Is Seidl's plan optimal for three electrons with a softened Coulomb repulsion?

On a continuous line, the unit cells from x = 0 to 12 have constant densities ρ = A 0.2, B 0.1, C 0.15, D 0.25, E 0.4, F 0.45, G 0.4, H 0.25, J 0.15, K 0.1, L 0.2, M 0.35. Pairs at distance d repel with w = 1/√(d² + 16). V is the least mean repulsion of any plan, a joint distribution of the 3 positions with density ρ.

Bounds on V are rounded outwards (lower ones down, upper ones up), and percentages come from the printed numbers. Numbers after “at least” are rounded down, and those after “within” up, as is the constant κ.

With ∫xρ = 18.6 and ∫x²ρ = 145.40, the mean d² of a pair is at most (145.40 − 345.96/3) ≈ 30.1, which would need a fixed centre of mass. As w is falling and convex in d², V ≥ 0.441.

The running totals of ρ are 0.2, 0.3, 0.45, 0.7, 1.1, 1.55, 1.95, 2.2, 2.35, 2.45, 2.65, 3. Seidl's plan puts particles where they reach t, t + 1 and t + 2, for t uniform in (0, 1), moving linearly through
t | positions | repulsion, at the unrounded positions
0 | 0, 4.75, 7.2 | 0.496
0.1 | 0.5, 5, 7.6 | 0.498
0.2 | 1, 5.22, 8 | 0.501
0.3 | 2, 5.44, 8.67 | 0.513
0.35 | 2.33, 5.56, 9 | 0.513
0.45 | 3, 5.78, 10 | 0.501
0.55 | 3.4, 6, 10.5 | 0.498
0.65 | 3.8, 6.25, 11 | 0.496
0.7 | 4, 6.38, 11.14 | 0.498
0.95 | 4.63, 7, 11.86 | 0.495
1 | 4.75, 7.2, 12 | 0.494
Integrating over t gives V ≤ 0.5000243. The plan would be optimal if w were convex in d, but w is concave below d ≈ 2.83. The tangent at d = 5.09 stays under w down to 0, and using it on that stretch makes w convex and gives V ≥ 0.4908328. The two differ because neighbours come within 2.38.

A plan on cell centres becomes a continuous one, with the same distances, when all particles slide together across their cells. This one gives V ≤ 0.5011:
probability | cells | d | repulsion, rounded
0.15 | AFH | 5, 7, 2 | 0.1562 + 0.1240 + 0.2236 = 0.5038
0.05 | AFJ | 5, 8, 3 | 0.1562 + 0.1118 + 0.2000 = 0.4680
0.1 | BFJ | 4, 7, 3 | 0.1768 + 0.1240 + 0.2000 = 0.5008
0.1 | CFK | 3, 7, 4 | 0.2000 + 0.1240 + 0.1768 = 0.5008
0.05 | CHH | 5, 5, 0 | 0.1562 + 0.1562 + 0.2500 = 0.5624
0.05 | DGL | 3, 7, 4 | 0.2000 + 0.1240 + 0.1768 = 0.5008
0.2 | DGM | 3, 8, 5 | 0.2000 + 0.1118 + 0.1562 = 0.4680
0.1 | EEL | 0, 6, 6 | 0.2500 + 0.1387 + 0.1387 = 0.5274
0.05 | EFL | 1, 6, 5 | 0.2425 + 0.1387 + 0.1562 = 0.5374
0.15 | EGM | 2, 7, 5 | 0.2236 + 0.1240 + 0.1562 = 0.5038

For a lower bound, take any plan and round each coordinate up or down at random, independently and without bias, to a mesh of spacing h. That adds a variance of h²/6 on average, so if w″ ≤ κ the repulsion rises by at most κh²/6 for each pair, or κh²/2 in all. Here w″ peaks at d² = 24, and κ = 0.00317 suffices. Whatever the plan, each cell's weight goes equally to its ends, giving node occupations m. So for any potential u on the nodes, the rounded plan costs at least the mesh bound, Σmu + min(repulsion − Σu), minimized over all their configurations. For h = 1, with an optimal u rounded:
x = 0, 1, 2, 3, 4, 5, 6, 7, 8, 9, 10, 11, 12: m = 0.1, 0.15, 0.125, 0.2, 0.325, 0.425, 0.425, 0.325, 0.2, 0.125, 0.15, 0.275, 0.175; u = 0.0082, 0.041, 0.076, 0.1139, 0.1497, 0.1737, 0.1742, 0.1681, 0.1359, 0.1004, 0.0626, 0.0297, 0
Rounded down, Σmu is 0.34768 and the minimum is 0.15011, with particles at 3, 6 and 10.

Finer meshes, with upper bounds from sliding plans across cells of side h (the best of which stands for V in gap/V), give
h | nodes | mesh bound | κh²/2, rounded up | V ≥ | V ≤ | gap/V | time
1 | 13 | 0.4977 | 0.0016 | 0.4961 | 0.5011 | 1.0% | 0.02 s
1/2 | 25 | 0.49888 | 0.00040 | 0.49848 | 0.49945 | 0.19% | 0.02 s
1/4 | 49 | 0.499044 | 0.000100 | 0.498944 | 0.499240 | 0.059% | 0.04 s
1/8 | 97 | 0.499100 | 0.000025 | 0.499075 | 0.499156 | 0.016% | 0.1 s
1/16 | 193 | 0.4991186 | 0.0000062 | 0.4991124 | 0.4991299 | 0.0035% | 0.6 s
1/32 | 385 | 0.4991212 | 0.0000016 | 0.4991196 | 0.4991247 | 0.0010% | 5 s

In the finest mesh plan, particles can coincide, and the centre of mass has variance 1.2, against 1.5 in Seidl's. A particle's mean distance to its nearest neighbour, by its cell, is (uncertified)
cell | A | B | C | D | E | F | G | H | J | K | L | M
Seidl's plan | 4.49 | 3.83 | 3.11 | 2.57 | 2.42 | 2.89 | 2.42 | 2.57 | 3.11 | 3.83 | 4.49 | 4.81
mesh plan | 4.79 | 4.57 | 3.54 | 2.86 | 1.18 | 2.65 | 2.64 | 1.50 | 2.96 | 3.66 | 5.16 | 4.99

The best of these bounds are 0.4991196 ≤ V ≤ 0.4991247, so Seidl's plan is too high by at least 0.18%. Changing the range in w = 1/√(d² + s), and taking the better of the mesh h = 1/16 and the bounds from Seidl's plan:
s | V ≥ | V ≤ | Seidl's plan | which is
1 | 0.7200 | 0.7201 | 0.7201 | optimal, as the tangent at d = 1.28 leaves w unchanged at all its distances
6.25 | 0.607079 | 0.607101 | 0.607101 | within 0.0037%, but not proved optimal
42.25 | 0.37019 | 0.37021 | 0.37394 | too high by at least 1.0%
144 | 0.229716285 | 0.229718042 | 0.231372016 | too high by at least 0.72%